Density-matrix conditions for an 11-site piece of the triangular lattice in the Hubbard model

The sites, with one orbital each, lie on a triangular grid:

 1   2           3   4
   5   6   7   8   9
        10  11

The 17 nearest-neighbour bonds are 1–2, 3–4, 5–6–7–8–9, 10–11, 1–5, 2–5, 2–6, 3–8, 3–9, 4–9, 6–10, 7–10, 7–11 and 8–11. The Hamiltonian is H = −Σ tᵢⱼhᵢⱼ + U Σ nᵢ↑nᵢ↓, where hᵢⱼ = Σσ (c†ᵢσ cⱼσ + h.c.) hops along a bond. The hopping tᵢⱼ is 2 on 2–5 and 3–9, and 1 on the other bonds, with U = 12.

We bound E₀, the lowest energy of this finite lattice model with 10 electrons and any spin, by minimizing ⟨H⟩ under conditions that every two-electron density matrix obeys. The dual solutions are verified in interval arithmetic.

Bounds are rounded outwards (lower ones down, upper ones up). Gaps, gains and their percentages come from the printed numbers.

The one-electron levels are −3.613, −3.270, −2.392, −0.405, 0.283, 0.808, 0.892, 1.829, 1.868 and 2 (twice), so 10 free electrons close a shell below a gap of 0.525. The best determinant found, which breaks spin symmetry with |n↑ − n↓| up to 0.99, gives E₀ ≤ −5.002 and a Lanczos vector of spin 0 over 213,444 determinants gives E₀ ≤ −7.391, a correlation energy of 2.389.

Averaged over spin rotations and the eight permutations of the sites that preserve H, the one- and two-electron density matrices have 1046 distinct entries, which fix ⟨H⟩ and are tied by ⟨Σnᵢ⟩ = 10 and ⟨c†c(Σnᵢ − 10)⟩ = 0. Condition D asks for ⟨A†A⟩ ≥ 0 for every combination A of products cc, which gives blocks of 66 singlet and 55 triplet pairs. Alone, it lets all 45 electron pairs take the ground state of two electrons with the one-body terms divided by 9. That energy is at least −0.7687 for a singlet and −0.7649 for a triplet, so E₀ ≥ 45×(−0.7687) = −34.5915. This puts 7.22 electrons in one orbital.

Q does the same for c†c†, and G for c†c less a constant, with 121 charge and 121 spin operators. T1 and T2 ask for ⟨A†A + AA†⟩ ≥ 0 with A made of ccc or of c†cc, in which three-electron terms cancel. Here their terms lie on at most two sites or on one of the 24 connected triples. Symmetry splits the blocks further.

conditions | largest block | seconds | E₀ ≥ | gap/correlation energy
DQ | 27 | 1.5 | −13.657 | 262%
DG | 43 | 2.7 | −9.786 | 100%
DQG | 43 | 2.6 | −9.409 | 84%
DQG + T1 | 54 | 3.7 | −8.550 | 49%
DQG + T2 terms within a bond | 43 | 2.5 | −9.055 | 70%
DQG + T2 terms on any two sites | 119 | 4.6 | −8.486 | 46%
DQG + T1 + T2 | 167 | 9.3 | −8.014 | 26%

The optima found violate the missing conditions by these lowest eigenvalues, for A with a unit vector of coefficients over distinct products of spin orbitals.

optimum | Q (singlet, triplet) | G (charge, spin) | T1 (spin ½, 3/2) | T2 (spin ½, 3/2)
D | −3.9, −3.9 | −17, −29 | −3.2, −1.8 | −13, −13
DQ | imposed | −0.70, −0.93 | −0.17, −0.097 | −0.87, −0.91
DG | −0.093, −0.019 | imposed | −0.098, −0.046 | −0.14, −0.097
DQG | imposed | imposed | −0.096, −0.035 | −0.15, −0.092
DQG + T1 | imposed | imposed | imposed | −0.058, −0.062

A most violated T2 operator at the DQG optimum has 0.3%, 70.8% and 28.9% of its weight on one, two and three sites. Of the 1.395 that T1 and T2 gain together, T1 alone brings 62% and T2 within bonds 25%. Taking one block out of DQG lowers its unrounded bound by 1.633 for D's singlets, 0.679 for G's spin block, 0.373 for Q's singlets, 0.101 for G's charge block and 0.003 for D's triplets, and by under 0.001 for Q's triplets. Some of the uncertified optimal moments compare with the symmetry-averaged trial state's as follows.

moment | DQ | DQG | all five | trial state
⟨n₁⟩ | 0.950 | 0.949 | 0.963 | 0.989
⟨n₂⟩ | 0.883 | 0.883 | 0.895 | 0.914
⟨n₆⟩ | 0.913 | 0.906 | 0.886 | 0.856
⟨n₇⟩ | 0.896 | 0.897 | 0.867 | 0.809
⟨n₁₀⟩ | 0.922 | 0.932 | 0.927 | 0.923
⟨n₁↑n₁↓⟩ | 0.005 | 0.008 | 0.012 | 0.011
⟨n₂↑n₂↓⟩ | 0.008 | 0.025 | 0.036 | 0.040
⟨n₆↑n₆↓⟩ | 0.010 | 0.015 | 0.023 | 0.024
⟨n₇↑n₇↓⟩ | 0.007 | 0.014 | 0.022 | 0.022
⟨n₁₀↑n₁₀↓⟩ | 0.008 | 0.012 | 0.017 | 0.019
⟨h₁₂⟩ | 0.557 | 0.455 | 0.363 | 0.230
⟨h₂₅⟩ | 1.361 | 1.035 | 1.044 | 1.126
⟨h₂₆⟩ | 0.509 | 0.492 | 0.478 | 0.426
⟨h₆₇⟩ | 0.685 | 0.553 | 0.575 | 0.556
⟨h₆,₁₀⟩ | 0.824 | 0.554 | 0.569 | 0.625
⟨S₁·S₂⟩ | −0.335 | −0.159 | −0.090 | −0.021
⟨S₂·S₅⟩ | −1.417 | −0.471 | −0.459 | −0.562
⟨S₂·S₆⟩ | −0.173 | −0.111 | −0.094 | −0.049
⟨S₆·S₇⟩ | −0.408 | −0.179 | −0.171 | −0.065
natural occupation 4 | 1.675 | 1.300 | 1.217 | 1.287
natural occupation 5 | 1.147 | 1.016 | 0.945 | 0.988
natural occupation 6 | 0.511 | 0.676 | 0.816 | 0.962
natural occupation 7 | 0.419 | 0.634 | 0.714 | 0.630

As the electron number N varies, the first three rungs give these lower bounds.

N | best determinant | trial spin | E₀ ≤ | DQ | DG | DQG | last gap/correlation energy
6 | −10.166 | 0 | −13.748 | −16.490 | −14.145 | −14.055 | 8.6%
7 | −9.672 | 1/2 | −13.076 | −17.050 | −14.128 | −13.942 | 25%
8 | −8.814 | 0 | −11.950 | −16.879 | −13.509 | −13.217 | 40%
9 | −7.140 | 1/2 | −9.889 | −15.848 | −12.170 | −11.778 | 69%
10 | −5.002 | 0 | −7.391 | −13.657 | −9.786 | −9.409 | 84%
11 | −2.834 | 1/2 | −4.266 | −9.256 | −5.351 | −5.118 | 59%
12 | 6.900 | 0 | 5.713 | 0.266 | 1.356 | 3.602 | 178%